Ground-state energy of a 3:1:1 mixture of parallel dipoles with Z = 2, 3 and 4 in 2 dimensions

Classical parallel dipoles of the species P, Q and R, with moments Z = 2, 3 and 4, fill a plane in the proportions 3:1:1. The pair energy is Z_i Z_j/r³. The dipoles are normal to the plane, and there is one per unit area on average. Bound E₀, the infimum of the energy per formula unit P₃QR over all periodic arrangements, with any cell.

Bounds are rounded outwards (lower ones down, upper ones up). Gaps and other differences come from the printed bounds.

Write 1/r³ = (2/√π) ∫ √τ exp(−τr²) dτ. Each Gaussian is nonnegative and so is its transform, so it contributes at least the larger of 0 and ½[(169/5)π/τ − 37], from the mean density and ΣZ² = 37. They cross at τ = (169/185)π. Integrating gives Onsager's smearing bound, E₀ ≥ (4π/3) × 37 × (169/185)^(3/2) ≥ 135.3.

A crystal with the energy ε per particle at density 1 has ερ^(3/2) at density ρ. Coexisting crystals at equal pressure then have the mean energy ⟨ε^(2/5)⟩^(5/2), so the table gives ε^(2/5). It has the pure crystals and the best compounds tried (overall or for this composition), whose free parameters are tuned within a range.
formula | structure type | if unmixed | change | value, at most
P | triangular | – | – | 3.162470
Q | triangular | – | – | 4.374208
R | triangular | – | – | 5.506180
PQR | three-sublattice | 4.347619 | −0.00093 | 4.346689
P₂Q | centred honeycomb | 3.566383 | −0.0012 | 3.565159
P₂R | centred honeycomb | 3.943707 | −0.0052 | 3.938463
QR₂ | centred honeycomb | 5.128856 | −0.00010 | 5.128752
Q₂R | centred honeycomb | 4.751532 | −0.00070 | 4.750831
The lowest combination with the right composition is (1/2) Q + (1/2) P₂Q + P₂R, with E ≤ 147.320. Here P₂Q is p6mm with a = 1.786, Q at (0, 0), P at (1/3, 2/3). Here P₂R is p6mm with a = 1.878, R at (0, 0), P at (1/3, 2/3).

More generally, replace each pair energy by a smooth h_ij(r) that is no larger. If the matrix of Fourier transforms ĥ_ij(k) is positive semidefinite, the sum of h over all pairs and self-pairs is a sum of squares over k, so keeping k = 0 alone gives E₀ ≥ [Σ n_i n_j ĥ_ij(0)/5 − Σ n_i h_ii(0)]/2, where n = 3, 1, 1. A semidefinite program takes h_ij as a Gaussian-smoothed pair energy plus a polynomial in r² times a Gaussian, and interval arithmetic verifies it. Its dual is the relaxed optimum, a set of neighbour shells (uncertified, and counted only above 0.02 neighbours) that no crystal need have. The table has the nearest shell of the pairs with R. Gaps are relative to the size of the upper bound.
method | R around P | R around Q | R around R | lower bound | gap | seconds (per Gaussian width)
Gaussians | – | – | – | 135.3 | 8.2% | –
degree 3 | 2.29 at 1.14 | – | – | 146.405 | 0.62% | 0.99
degree 7 | 2.28 at 1.12 | 3.44 at 2.08 | 0.13 at 1.28 | 146.870 | 0.31% | 1.4
degree 15 | 2.22 at 1.12 | 0.16 at 1.20 | 5.56 at 2.00 | 146.904 | 0.28% | 3.2
degree 25 | 2.21 at 1.12 | 0.19 at 1.20 | 5.43 at 2.00 | 146.905 | 0.28% | 7.7
So 146.905 ≤ E₀ ≤ 147.320. For comparison, Q has 6 Q around Q at 1.14; P₂Q has 3 P around P at 1.03, 3 Q around P at 1.03 and 6 Q around Q at 1.79; P₂R has 3 P around P at 1.08, 3 R around P at 1.08 and 6 R around R at 1.88.

Do the species mix? For one species with Z = 1 at density 1, the same method proves an energy ε of at least 4.4463725 per particle. By scaling, a fully separated state, whatever its crystals, has E ≥ 5[Σ n (Z²ε)^(2/5)/5]^(5/2) ≥ 147.654, and the pure crystals above give E ≤ 147.655. The combination above is lower, so mixing saves between 0.334 and 0.75 per formula unit.